The 4fφ level of ClLi¹⁹⁺ at R = 1.2 bohr

An electron in ℝ³ has H = −½Δ − 17/r_A − 3/r_B in atomic units, with A and B fixed 1.2 apart. In ξ = (r_A+r_B)/1.2 and η = (r_B−r_A)/1.2, 4fφ has axial angular momentum m = 3, no node in ξ and no node in η. We enclose the 4fφ eigenvalue E.

Bounds are rounded outwards (lower ones down, upper ones up). Gaps and percentages come from the printed numbers, unless stated otherwise.

At R = 0 the level is the 4f state of charge 20, at −25/2. At large R, 4fφ becomes A's n = 4 parabolic state with n₁ = 0, n₂ = 0, at −289/32.

With E = −(25/18)p², 2r_Ar_B(H−E) splits into
X = −∂(ξ²−1)∂ + 9/(ξ²−1) + p²(ξ²−1) − 24ξ on ξ > 1 and Y = −∂(1−η²)∂ + 9/(1−η²) + p²(1−η²) − 16.8η on |η| < 1.
Let α be X's lowest eigenvalue, and β Y's lowest. Both grow with p, and they cancel at the p of 4fφ. So any p and λ with α ≥ λ ≥ −β prove E ≥ −(25/18)p², and the reverse inequalities prove the reverse.

For a lower bound take p = 2.83 and λ = −14.6, and put ν = 24/2p = 1200/283 and x = 5.66(ξ−1). Expand in Laguerre functions, f = x^(3/2) e^(−x/2) Σ cₖLₖ⁽³⁾(x), whose squared norms go as the binomials C(k+3,3). X is the diagonal 11.32(k+2) − ν(ν−1) − 24, plus D†D with D = x d/dx + x/2 − 917/283, minus 25.47/(x+11.32). D†D is a sum of squares that link neighbouring k. The last term is −9/4 plus more squares, since f²x/(x+11.32) is the minimum of (f−d)² + xd²/11.32 over a second series d with coefficients dₖ. Dropping the squares that reach k ≥ 2 can only lower X + 14.6. It leaves a diagonal tail ≥ 19.8 and this form, exact in the proof and rounded here:
−2.750c₀² + 34.28c₁² + (1.740c₀ + 4c₁)² + 2.25(c₀ − d₀)² + 9(c₁ − d₁)² + 0.7951(d₀ − d₁)².
Gaussian elimination, here and below on the exact form, gives the pivots 3.05 (d₀), 0.866 (c₀), 9.19 (d₁), 1.35 (c₁). Each negative one counts an eigenvalue under λ, and with no negative pivot, α ≥ −14.6.

On series Σ (2l+1)uₗPₗ⁽³⁾(η) of associated Legendre functions, Y − 14.6 has the form Σ C(l+3,6)[(2l+1)(l²+l−31.4)uₗ² + 16.8(l+4)(uₗ−uₗ₊₁)² + 8.0089(l+4)(l+5)(uₗ−uₗ₊₂)²/(2l+3)]. Dropping the squares that reach l ≥ 9 leaves a tail ≥ 58.6 and this symmetric 6×6 band matrix:
l | diagonal | to l+1 | to l+2 | pivot
3 | 31.63 | −117.6 | −49.83 | 31.6
4 | 707.2 | −940.8 | −367.0 | 270
5 | 6346 | −4234 | −1552 | 1570
6 | 35221 | −14112 | −4933 | 13559
7 | 131962 | −38808 | – | 101479
8 | 362614 | – | – | 339952
With no negative pivot, β ≥ 14.6 and E ≥ −(25/18)(2.83)² ≥ −11.13.

For an upper bound keep every square, but set the coefficients with k ≥ 2 or l ≥ 9 to zero, which can only raise α and β. At p = 2.81, λ = −14.7 and ν = 1200/281, X + 14.7 gives
−3.036c₀² + 32.81c₁² + (1.770c₀ + 4c₁)² + 4(0.7705c₁)² + 2.25(c₀ − d₀)² + 9(c₁ − d₁)² + 0.8007(d₀ − d₁)² + 4.004d₁²,
which is about −5.2 at (d₀, c₀, d₁, c₁) = (5, 7, 0, −1), so α < −14.7. Y − 14.7 gives Σ C(l+3,6)[(2l+1)(l²+l−31.5)uₗ² + 16.8(l+4)(uₗ−uₗ₊₁)² + 7.8961(l+4)(l+5)(uₗ−uₗ₊₂)²/(2l+3)], which is about −3736 at (u₃, u₄, u₅, u₆, u₇, u₈) = (100, 24, 5, 1, 0, 0). So β < 14.7 and E < −10.96.

Keeping N Laguerre and L Legendre terms, and tuning p, gives these bounds on E. The spreads are the distances between the two bounds on α, and on β, at the true p.
N | L | α spread | β spread | lower | upper | gap/(−E) | time
0 | 0 | – | – | −27.6 | none | – | 6 ms
2 | 2 | 0.04 | 14 | −20.0 | −10.5 | 86% | 7 ms
2 | 4 | 0.04 | 0.8 | −11.42 | −11.04 | 3.4% | 6 ms
2 | 6 | 0.04 | 0.004 | −11.071 | −11.052 | 0.17% | 8 ms
3 | 6 | 2×10⁻⁵ | 0.004 | −11.0581 | −11.0566 | 0.014% | 7 ms
3 | 8 | 2×10⁻⁵ | 6×10⁻⁶ | −11.056738 | −11.056726 | 0.00011% | 8 ms
4 | 10 | 2×10⁻⁷ | 3×10⁻⁹ | −11.056728840 | −11.056728742 | 8.9×10⁻⁷% | 10 ms
The first row, with no squares, solves 8p + 12/p − 144/p² = 31.05. With long cuts but one whole group of squares omitted, the bound is −16.8 without 16.8(1−η) (52% too low), −14.7 without p²(1−η²) (33% too low), −11.85 without D†D (7.2% too low) and −11.32 without the differences of the dₖ (2.4% too low).

Uncertified, the eigenfunctions of X and Y for 4fφ have ⟨ξ⟩ = 1.896, ⟨ξ²⟩ = 3.781, ⟨η⟩ = 0.432 and ⟨η²⟩ = 0.255. So ⟨1/r_A⟩ = (5/3)(1.896 + 0.432)/(3.781 − 0.255) = 1.10, ⟨1/r_B⟩ = (5/3)(1.896 − 0.432)/(3.781 − 0.255) = 0.692. Their unrounded values give ⟨−½Δ⟩ = 9.73 and, by the virial theorem, dE/dR = 1.1.

Going through the united atom's n = 4 shell, cuts that reach a gap of 0.01% before rounding give:
level | ξ, η nodes | p | N | L | E
4sσ | 3, 0 | 2.7 | 5 | 8 | [−10.371, −10.369]
4pσ | 2, 1 | 2.8 | 5 | 9 | [−10.780, −10.779]
4pπ | 2, 0 | 2.8 | 4 | 7 | [−10.543, −10.541]
4dσ | 1, 2 | 2.9 | 4 | 10 | [−11.807, −11.806]
4dπ | 1, 1 | 2.8 | 4 | 8 | [−11.123, −11.121]
4dδ | 1, 0 | 2.8 | 4 | 7 | [−10.771, −10.770]
4fσ | 0, 3 | 3.4 | 3 | 11 | [−15.890, −15.888]
4fπ | 0, 2 | 3.0 | 3 | 9 | [−12.524, −12.522]
4fδ | 0, 1 | 2.9 | 3 | 8 | [−11.532, −11.531]
4fφ | 0, 0 | 2.8 | 3 | 7 | [−11.057, −11.056]
This proves 4fσ < 4fπ < 4dσ < 4fδ < 4dπ < 4fφ < 4pσ < 4dδ < 4pπ < 4sσ.